Torsional levels of furan-3-carbaldehyde

Let φ be the C(also bonded to H and O)–C–C–O dihedral angle of furan-3-carbaldehyde (SMILES O=Cc1ccoc1). In cm⁻¹, on 2π-periodic functions,

H = −(d/dφ)F(d/dφ) + V, F = 2.06 + 0.01 cos φ + 0.08 cos 2φ,
V = 1528 + 79 cos φ − 1372 cos 2φ + 96 cos 3φ + 19 cos 4φ.

V was fitted to MP2/def2-TZVP energies along a relaxed scan (rms error 3 cm⁻¹), and F to the inverse reduced moment of inertia; the rounded numbers define H. Let E₀ < E₁ < … be the levels whose states are even in φ. Bound the ground level E₀ and the spacings above it, and find what they prove about the shape of furan-3-carbaldehyde. All claims are about this model, not about experiment.

Bounds, including derived ones, the tabulated min U and any figure marked "at least", are rounded outwards (lower ones down, upper ones up). Percentages come from the printed numbers.

Between 0° and 180°, V peaks at 92° (2922.8). The well at 0° has V = 350.000 and V″ = 4241.00, so its harmonic quantum is √(2·2.15000·4241.00) = 135.042 and its harmonic ground level 417.521. The well at 180° has V = 0.000 and V″ = 6127.00, so its harmonic quantum is √(2·2.13000·6127.00) = 161.558 and its harmonic ground level 80.779.

For any S(φ), Barta's inequality with exp S gives E₀ ≥ min U, where U = V − (FS′)′ − FS′². A cosine series S makes U a polynomial in cos φ, whose minimum is checked by Sturm's theorem.

S = −36.38 cos φ gives U ≈ 191.26 + 2.20 cos φ − 62.09 cos 2φ + 94.94 cos 3φ + 45.47 cos 4φ, with the minima 77.92 at 48° and 77.49 at 180°.

S = −36.838 cos φ + 0.19 cos 2φ gives a U with the minima 80.2721 at 50° and 80.0307 at 173°.

S = −37.2935856 cos φ + 0.4903918 cos 2φ + 0.18228334 cos 3φ gives a U with the minima 80.330155 at 89°, 80.119104 at 169° and 80.119104 at 180°.

cosines in S | best min U found | distance to the upper bound 80.119201, relative to the zero-point energy 80.1 | time
1 | 77.4 | 3.4% | 70 ms
2 | 80.030 | 0.11% | 100 ms
3 | 80.119103 | 0.00012% | 200 ms

Excited levels need another argument. Keep cos mφ for m ≤ M. Within the omitted waves H ≥ 1.97m², and only the first 4 of them couple back, so a finite matrix bounds every level from below. That floor passes E₂ only from m ≈ √(417.1/1.97) = 14.6. The upper ends are Ritz values, and the results after this table use M = 36. Rows that would repeat the one above are left out.

M | E₀ | E₂ | time
6 | [−279, 149] | [159, 1027] | 8 ms
12 | [−45, 84] | [100, 478] | 10 ms
18 | [80.00, 80.15] | [417.032, 417.105] | 20 ms
24 | [80.11913, 80.11925] | [417.100118, 417.100123] | 20 ms
30 | [80.119200, 80.119201] | [417.100121, 417.100122] | 30 ms

In this table Barta's bound with 3 cosines is passed at M = 24. The lowest harmonic level, 80.779, is too high by at least 0.65.

With E₁ in [396.1396, 396.1397], the spacing E₁ − E₀ is 316.02 to 316.03. The same truncation works in the other sector, where the bounds are subtracted before rounding. Among sin mφ, the lowest level is 159.20 to 159.21 above E₀. E₀ is about 2842.7 below the lowest peak, at 92°.

Which levels belong to the well at 0°? A Ritz vector's residual, over the certified distance to the neighbouring levels, bounds the error in any probability (Davis–Kahan), here by 9×10⁻⁵. The weights from 0° to 92°, with its symmetric images, are:

level | energy | weight
E₀ | [80.119200, 80.119201] | ≤ 0.001
E₁ | [396.1396, 396.1397] | ≤ 0.001
E₂ | [417.100121, 417.100122] | ≥ 0.999

So E₂ is the first of these levels to lie mostly in that range, and it is below the well's rim, 2922.8. That conformer of furan-3-carbaldehyde is 336.98 to 336.99 cm⁻¹ above the ground level. Against the well at 180°, the minima alone would say 350.00, and the harmonic levels 336.74.

Gaps and ratios use the printed bounds unless stated. Intermediate decimals and uncertified values are each rounded from full precision.